Bounds on the lowest ²Eu and ⁴A₂g levels of HeH₄³⁺ (centred square, R = 1 bohr)

Three electrons move in the continuum around fixed nuclei: H(1), H(2), H(3) and H(4) go round a square, at a distance R from He at its centre, where R = 1. In atomic units Ĥ = h₁ + h₂ + h₃ + 1/r₁₂ + 1/r₁₃ + 1/r₂₃, with h = −∇²/2 − 2/r_He − 1/r_H(1) − 1/r_H(2) − 1/r_H(3) − 1/r_H(4). Energies omit the nuclear repulsion, 4·2/1 + 4·1/1.4142 + 2·1/2 ≈ 11.828. The point group is D4h, with He at (0, 0, 0) and H(1) at (1.00, 0, 0) and the others placed by symmetry. In each of the sectors ²Eu (transforming like x) and ⁴A₂g (transforming like xy(x² − y²)), the levels are E₀ ≤ E₁ ≤ …, with each multiplet counted once. Enclose E₀.

Bounds are rounded outwards (lower ones and ρ down, upper ones up). Percentage gaps come from the printed numbers.

The simplest bound unites the centres. With the hydrogen-like g_A = −∇²/2 − 6/r_A, h = (1/3)g_He + (1/6)g_H(1) + (1/6)g_H(2) + (1/6)g_H(3) + (1/6)g_H(4), so dropping the repulsion and filling each g's shells gives at least −40.5 for doublets (1s² 2s) and −27 for quartets (1s 2s 2p). The states of h below −0.83 are counted by the eigenvalues above 1 of its Birman–Schwinger kernel. Expanding that in 1925 Sturmians, with a bound on the rest, shows that eigenvalue number 31 is at most 0.954, so there are only 30: 6×a₁g + 5×eu + 4×a₂u + 2×b₁g + 2×b₂g + 2×eg + b₂u + b₁u. Gaussian orbitals |i⟩ approximate those, and b₁g + 2×eu + b₂g + 3×a₁g + eg + 2×a₂u more allow for correlation. Bounds on their residuals prove h ≥ Σ eᵢ|i⟩⟨i| − 0.83(1 − P), where P projects on all 43. These are the main ones used below, with their radius about the centre of charge, their mean inverse distance from each kind of centre (which shows where they sit) and their e:

orbital | √⟨r²⟩ | ⟨1/r_He⟩ | ⟨1/r_H(1)⟩ | e
1a₁g | 0.743 | 2.17 | 1.00 | −5.900
1eu | 1.27 | 0.98 | 0.93 | −3.573
1a₂u | 1.40 | 0.92 | 0.70 | −2.924
2a₁g | 1.70 | 1.10 | 0.70 | −2.728
1b₁g | 1.7 | 0.71 | 0.82 | −2.316
1b₂g | 2.0 | 0.61 | 0.60 | −1.953
2eu | 2.7 | 0.51 | 0.47 | −1.679
3eu | 3.0 | 0.41 | 0.42 | −1.187
4eu | 3.3 | 0.36 | 0.35 | −1.096

Without repulsion a configuration has its bare energy, the sum of its e. Bazley's projection restores part of the repulsion: by Cauchy–Schwarz, 1/r₁₂ is at least the operator that is (Q r₁₂ Q)⁻¹ on a set Q of orbital pairs and 0 elsewhere. One use of it is to split Ĥ into pairs, as half the sum of hᵢ + hⱼ + 2/rᵢⱼ. Each term is then above −8.043 (³Eu) as a triplet and −9.479 (¹A₁g) as a singlet. That gives (3/4)(−8.043 − 9.479) ≥ −13.142 for doublets, which have on average 3/2 pairs of each kind, and (3/2)(−8.043) ≥ −12.065 for quartets, whose three pairs are all triplets. With the three projected repulsions kept together, a state with an electron outside P is only known to lie above the other two electrons' bound plus that electron's −0.83. That is a ceiling on the bounds, at −10.572 − 0.83 = −11.402 for doublets and −8.735 − 0.83 = −9.565 for quartets. With all pairs in Q, the sectors with the lowest bounds are:

sector | lowest configuration | bare | configurations | E₀ ≥
²Eu | (1a₁g)² 1eu | −5.900 − 5.900 − 3.573 = −15.373 | 3450 | −12.633
²A₂u | (1a₁g)² 1a₂u | −5.900 − 5.900 − 2.924 = −14.724 | 1878 | −12.107
²A₁g | (1a₁g)² 2a₁g | −5.900 − 5.900 − 2.728 = −14.528 | 2022 | −12.039
²B₁g | (1a₁g)² 1b₁g | −5.900 − 5.900 − 2.316 = −14.116 | 1712 | −11.691
²B₂g | (1a₁g)² 1b₂g | −5.900 − 5.900 − 1.953 = −13.753 | 1712 | −11.511
⁴A₂g | 1a₁g (1eu)² | −5.900 − 3.573 − 3.573 = −13.046 | 744 | −10.964
⁴Eg | 1a₁g 1eu 1a₂u | −5.900 − 3.573 − 2.924 = −12.397 | 1522 | −10.390
⁴Eu | 1a₁g 1eu 2a₁g | −5.900 − 3.573 − 2.728 = −12.201 | 1578 | −10.341
⁴A₂u | 1a₁g 1a₂u 2a₁g | −5.900 − 2.924 − 2.728 = −11.552 | 833 | −9.755
⁴B₂g | 1a₁g 1eu 2eu | −5.900 − 3.573 − 1.679 = −11.152 | 778 | −9.646

The next bare energies in ²Eu are (1a₁g)² 2eu at −13.479, (1a₁g)² 3eu at −12.987 and (1a₁g)² 4eu at −12.896. The next bare energies in ⁴A₂g are 1a₁g 1eu 2eu at −11.152, 1a₁g 1eu 3eu at −10.660 and 1a₁g 1eu 4eu at −10.569. With Q limited to pairs of the lowest orbitals (51 s in all), the ceiling and the first two levels' bounds are:

orbitals | ²Eu ceiling | E₀ ≥ | E₁ ≥ | ⁴A₂g ceiling | E₀ ≥ | E₁ ≥
3 | −11.555 | −12.885 | −12.405 | −9.655 | −11.121 | −10.486
4 | −11.550 | −12.879 | −12.400 | −9.636 | −11.121 | −10.486
5 | −11.502 | −12.824 | −12.352 | −9.619 | −11.094 | −10.469
7 | −11.501 | −12.806 | −12.351 | −9.614 | −11.070 | −10.464
12 | −11.494 | −12.777 | −11.852 | −9.600 | −11.042 | −9.958
17 | −11.482 | −12.763 | −11.749 | −9.597 | −11.036 | −9.864
30 | −11.475 | −12.748 | −11.530 | −9.592 | −11.024 | −9.668
37 | −11.469 | −12.728 | −11.518 | −9.588 | −11.004 | −9.656
43 | −11.402 | −12.633 | −11.439 | −9.565 | −10.964 | −9.624

For a normalized ψ of K symmetrized correlated Gaussians, λ = ⟨Ĥ⟩ is an upper bound and r = (Ĥ − λ)ψ is the residual. If λ < ρ ≤ E₁, then (Ĥ − E₀)(Ĥ − ρ) ≥ 0, which gives Temple's E₀ ≥ λ − ‖r‖²/(ρ − λ). Even with half its kinetic energy, h is certified to stay above −8.3. So with T the electrons' kinetic energy and any s > 0, Ĥ + c ≥ (T + s)/2 for c = 24.9 + s/2. Dividing the product by Ĥ + c discounts the residual's short wavelengths, and gives the weighted bound E₀ ≥ λ − μ(ρ + c)/(ρ − λ) for a certified μ ≥ 2⟨r|(T + s)⁻¹|r⟩. Both norms are rounded up far enough to cover the rounding of λ.

²Eu has ρ = −11.439, s = 5 and c = 27.4:

K | λ | ‖r‖² | μ | Temple's bound | weighted bound | seconds
1 | −12.093 | 11.3 | 0.624 | −29.4 | −27.322 | 0.2
2 | −12.317 | 9.54 | 0.311 | −23.2 | −17.971 | 0.4
4 | −12.428 | 6.87 | 0.179 | −19.38 | −15.317 | 0.9
8 | −12.496 | 6.12 | 0.0901 | −18.29 | −13.857 | 2.3
16 | −12.531 | 4.01 | 0.0319 | −16.21 | −12.998 | 6.2
32 | −12.543 | 2.03 | 0.0113 | −14.39 | −12.707 | 19
64 | −12.5476 | 1.35 | 0.00337 | −13.77 | −12.5962 | 75

In the last row ρ − λ = 1.1086, so the weighted bound subtracts 0.00337·15.961/1.1086 ≤ 0.0486.

⁴A₂g has ρ = −9.624, s = 5 and c = 27.4:

K | λ | ‖r‖² | μ | Temple's bound | weighted bound | seconds
1 | −10.615 | 7.16 | 0.429 | −17.85 | −18.311 | 0.3
2 | −10.770 | 6.51 | 0.241 | −16.46 | −14.509 | 0.6
4 | −10.889 | 4.67 | 0.0883 | −14.59 | −12.130 | 1.3
8 | −10.923 | 3.09 | 0.0325 | −13.31 | −11.368 | 4.0
16 | −10.936 | 1.71 | 0.00959 | −12.24 | −11.066 | 10
32 | −10.9397 | 1.02 | 0.00272 | −11.715 | −10.9765 | 35
64 | −10.94080 | 0.474 | 0.000651 | −11.301 | −10.94959 | 130

In the last row ρ − λ = 1.31680, so the weighted bound subtracts 0.000651·17.776/1.31680 ≤ 0.00879.

Here are the lower bounds together. In brackets is each one's gap to the best upper bound, relative to the ionization energy (the ion's ground energy, from a separate trial function, less this level's upper bound: −10.511 + 12.547 = 2.036 for ²Eu) and the mean electron repulsion (1.982 for ⁴A₂g).

method | ²Eu | ⁴A₂g
united centres | −40.5 (1373%) | −27 (810%)
bare | −15.373 (139%) | −13.046 (106%)
pairs | −13.142 (29%) | −12.065 (57%)
Bazley, 43 orbitals | −12.633 (4.2%) | −10.964 (1.2%)
Temple | −13.77 (60%) | −11.301 (18%)
weighted | −12.5962 (2.4%) | −10.94959 (0.44%)
E₀ ∈ | [−12.5962, −12.5476] | [−10.94959, −10.94080]

⁴A₂g − ²Eu is in [1.59801, 1.65540], and the first row whose bound on ⁴A₂g proves that order is "pairs". Adding at least 11.828 for the centres puts ²Eu above −0.769, at least 2.578 above separated ground-state He + H + H⁺ + H⁺ + H⁺ (at most −(2 − 5/16)² − 1/2 ≤ −3.347, by a screened 1s² trial function). Adding at least 11.828 for the centres puts ⁴A₂g above 0.878, at least 3.878 above separated ground-state He⁺ + H + H + H⁺ + H⁺ (−2 − 1/2 − 1/2 = −3). The lowest doublet is ²Eu, as the same methods give ²A₂u ≥ −12.107, ²A₁g ≥ −12.039, ²B₁g ≥ −11.691 and at least −11.511 in every other sector. The lowest quartet is ⁴A₂g, as the same methods give ⁴Eg ≥ −10.390, ⁴Eu ≥ −10.341, ⁴A₂u ≥ −9.755 and at least −9.646 in every other sector. The last trial functions have these means, which are not bounds (Σ runs over the electrons or their pairs, and equivalent centres are averaged):

state | kinetic energy | r₁₂ | Σ1/rᵢⱼ | Σ1/r_He | Σ1/r_H(1)
²Eu | 5.469 | 1.50 | 2.569 | 4.678 | 2.808
⁴A₂g | 5.614 | 1.75 | 1.982 | 3.793 | 2.738